Young-diagram inequalities for an SU(3) strip with five sites and one triangle per cell

For each n ∈ ℤ, the sites aₙ, bₙ, cₙ, dₙ and fₙ have three states (colours), P swaps two sites, and

H = Σₙ [2 [P(aₙ, bₙ) + P(bₙ, cₙ) + P(aₙ, cₙ) + P(bₙ, dₙ) + P(fₙ, bₙ₊₁)] + 3 P(dₙ, fₙ)].

Bound the ground-state energy per cell, e, in exact rationals.

Bounds and percentage ranges are rounded outwards (lower ends down, upper ends up), but values after ≈ are rounded to the nearest. The gap and percentages come from the printed bounds.

Averaged over n, let x = ⟨P(aₙ, bₙ) + P(bₙ, cₙ)⟩/2, y = ⟨P(aₙ, cₙ)⟩, z = ⟨P(bₙ, dₙ) + P(fₙ, bₙ₊₁)⟩/2 and u = ⟨P(dₙ, fₙ)⟩, so that e = 4x + 2y + 4z + 3u. A block here is two groups of sites, with one coupling inside each and one between them. The sum P(A) of all swaps in a group equals Σ(column − row) over the boxes of its Young diagram, which has at most three rows and is written by row lengths. The swaps across are P(A; B) = P(A ∪ B) − P(A) − P(B), and α⊗β → γ gives the diagrams of A, B and A ∪ B. A block's lowest level, averaged over its images under the lattice's symmetries, is a linear inequality on the means, and a linear program combines these.

Single bonds give x ≥ −1, y ≥ −1, z ≥ −1 and u ≥ −1, so e ≥ −4 − 2 − 4 − 3 = −13. Such blocks of three gain nothing in x, y, z and u alone.

Blocks of four sites:
- P(a₁, c₁, d₁; b₁) is least for [21]⊗[1] → [211], at −2 − 0 = −2, so 2x + z ≥ −2 (the last optimum had −3).
- P(f₁, a₂, d₂; b₂) is least for [21]⊗[1] → [211], at −2 − 0 = −2, so x + 2z ≥ −2 (was −3).
Then e = (4/3)(2x + z) + (4/3)(x + 2z) + 2y + 3u ≥ −8/3 − 8/3 − 2 − 3 = −31/3 ≈ −10.3333. An optimal point is x = −2/3, y = −1, z = −2/3, u = −1.

Blocks of five sites:
- P(f₁, a₂, c₂, d₂; b₂) is least for [22]⊗[1] → [221], at −2 − 0 = −2, tied with [31]⊗[1] → [311], so x + z ≥ −1 (was −4/3).
Then e = 4(x + z) + 2y + 3u ≥ −4 − 2 − 3 = −9. An optimal point is x = 0, y = −1, z = −1, u = −1. Such blocks of six gain nothing in x, y, z and u alone.

All two-group blocks of up to six among seven consecutive sites (ordered a₁, b₁, c₁, d₁, f₁, a₂, …), with 15 unknowns, stay at −9.

From above, take products of antisymmetrized blocks. A swap is −1 inside one, and between blocks its mean is the chance of equal colours. Periods of 1 and 2 cells were searched.
- Single sites, repeated every cell: give colour 1 to a₁, d₁, colour 2 to b₁ and colour 3 to c₁, f₁. Then x = 0, y = 0, z = 0 and u = 0, so e ≤ 0.
- Pairs, repeated every cell: antisymmetrize a₁c₁ in colours {1, 2} and d₁f₁ in colours {1, 2}; give colour 3 to b₁. Then x = 0, y = −1, z = 0 and u = −1, so e ≤ −5.
- Up to three sites, repeated every cell: antisymmetrize a₁b₁c₁ in a singlet and d₁f₁ in colours {1, 2}. Then x = −1, y = −1, z = 1/3 and u = −1, so e ≤ −23/3 ≈ −7.6667.

Numerically, weighted clusters of 9 sites certify e ≥ −8.722 (0.09 s for the best cluster tried), and a matrix-product state of bond dimension 32 certifies e ≤ −8.592 (1 s). The gap between the rational bounds −9 and −23/3 is 1.33, about 10% of the best upper bound's depth below the infinite-temperature energy of 13/3. By the numerical bounds, the rational lower bound's own error is 20 to 31% of that gap.

The matrix-product state has x = −0.8079, y = −1.0000, z = −0.1396 and u = −0.9341 (uncertified). Its excess over −9, which includes its own error, is the sum of each inequality's slack times its multiplier:

inequality | slack | multiplier | product
x + z ≥ −1 | 0.0525 | 4 | 0.2100
y ≥ −1 | 0.0000 | 2 | 0.0000
u ≥ −1 | 0.0659 | 3 | 0.1977

These products, from the rounded means, add up to 0.4077.